Seven quantum particles joined as a network of 12 bonds: bounds from springs

Seven distinguishable particles of mass 1, except that number 1 has mass 10, move in the two-dimensional continuum at zero total momentum. They are bonded along 12, 14, 15, 23, 24, 25, 34, 35, 36, 37, 46, 57, and H = Σpᵢ²/2mᵢ + Σ_bonds v(r), with ħ = 1. Bound the ground-state energy E for v = −1/√r and v = r.

Bounds are rounded outwards (lower ones down, upper ones up), and the constants in their formulas in the safe direction. Percentages come from the printed numbers.

If the kinetic energy is at least Σap², with each p conjugate to its bond, then E is at least the sum of the lowest levels e(a) of ap² + v. The naive split divides each particle's 1/2m equally among its bonds. Any springs kr²/2 on the bonds give a split that wastes nothing: if their ground state has ⟨r²⟩ = D on a bond, then a = kD²/2 and p = Σₗ⟨rₗ·r⟩pₗ/⟨r²⟩ (optimized Hall–Post). In the tables D, a and e are rounded down in turn, and sums count each bond of a row. For k = 1 the normal modes' z = ω² solve (z² − 6z + 7)(10z⁴ − 153z³ + 782z² − 1455z + 656) = 0, and are 0.651, 1.59, 2.96, 4.41, 5.55, 6.14, so Σω = ΣD ≈ 10.72.
bonds | naive a | D | a
12 | 1/60 + 1/8 = 17/120 | 0.65464 | 0.21427
14, 15 | 1/60 + 1/8 = 17/120 | 0.67650 | 0.22882
23 | 1/8 + 1/10 = 9/40 | 0.88483 | 0.39146
24, 25 | 1/8 + 1/8 = 1/4 | 0.91907 | 0.42234
34, 35 | 1/10 + 1/8 = 9/40 | 0.88387 | 0.39061
36, 37 | 1/10 + 1/4 = 7/20 | 1.04939 | 0.55060
46, 57 | 1/8 + 1/4 = 3/8 | 1.06181 | 0.56372

For v = −1/√r, scaling gives e(a) ≥ −0.645655/a^(1/3). The best springs obey k ∝ 1/D^(5/4), solved by iteration (0.06 s) and rounded.
bond | naive e | e at k = 1 | tuned k | D | a | e
12 | −1.239 | −1.0790 | 1 | 0.7357 | 0.2706 | −0.9983
14 (×2) | −1.239 | −1.0557 | 0.92 | 0.7888 | 0.2862 | −0.9798
23 | −1.062 | −0.8827 | 0.56 | 1.1767 | 0.3876 | −0.8856
24 (×2) | −1.025 | −0.8606 | 0.57 | 1.1543 | 0.3797 | −0.8917
34 (×2) | −1.062 | −0.8833 | 0.54 | 1.2075 | 0.3936 | −0.8811
36 (×2) | −0.917 | −0.7878 | 0.35 | 1.6949 | 0.5027 | −0.8121
46 (×2) | −0.896 | −0.7816 | 0.36 | 1.6770 | 0.5062 | −0.8102
Summing over bonds gives E ≥ −12.579 (naive), −10.6997 (k = 1) and −10.6337 (tuned k). Parabolas α + 0.435 kr²/2 that touch v lie above it, so envelope theory gives Σα + Σω ≤ −12.964 + 7.861 × √0.435, and E ≤ −7.779. A Gaussian with variances sD has ⟨H⟩ ≤ 1.9651/s − 11.860/s^(1/4), so E ≤ −10.202 at s = 0.578. Write it as exp(−ρ²/4s). Any function of this hyperradius ρ sees at most −0.65504∇² − 21.482/√ρ in 12 dimensions, the operator that reproduces those terms, so E ≤ −10.285.
Thus −10.6337 ≤ E ≤ −10.285. Relative to the best upper bound, the three splits fall short by 22%, 4.0% and 3.4%, and the envelope misses by 24%. Tuning the springs closes 16% of the gap left at k = 1.

For v = r, scaling gives e(a) ≥ 1.73721 a^(1/3). The best springs obey k ∝ 1/√D, solved by iteration (0.06 s) and rounded.
bond | naive e | e at k = 1 | tuned k | D | a | e
12 | 0.905 | 1.03953 | 1 | 0.68014 | 0.23129 | 1.06636
14 (×2) | 0.905 | 1.06255 | 0.98 | 0.70849 | 0.24595 | 1.08843
23 | 1.056 | 1.27081 | 0.84 | 0.96459 | 0.39078 | 1.27007
24 (×2) | 1.094 | 1.30338 | 0.83 | 0.99032 | 0.40700 | 1.28741
34 (×2) | 1.056 | 1.26989 | 0.84 | 0.96915 | 0.39448 | 1.27407
36 (×2) | 1.224 | 1.42385 | 0.75 | 1.19889 | 0.53900 | 1.41378
46 (×2) | 1.252 | 1.43507 | 0.75 | 1.20762 | 0.54687 | 1.42062
Summing over bonds gives E ≥ 13.023 (naive), 15.29982 (k = 1) and 15.30505 (tuned k). Parabolas α + 1.29 kr²/2 that touch v lie above it, so envelope theory gives Σα + Σω ≤ 5.565 + 9.761 × √1.29, and E ≤ 16.652. A Gaussian with variances sD has ⟨H⟩ ≤ 2.4403/s + 14.836 √s, so E ≤ 15.363 at s = 0.477. Functions of its hyperradius see at most −0.81344∇² + 4.3729 ρ in 12 dimensions, so E ≤ 15.349.
Thus 15.30505 ≤ E ≤ 15.349. Relative to the best upper bound, the three splits fall short by 15%, 0.32% and 0.29%, and the envelope misses by 8.5%. Tuning the springs closes 11% of the gap left at k = 1.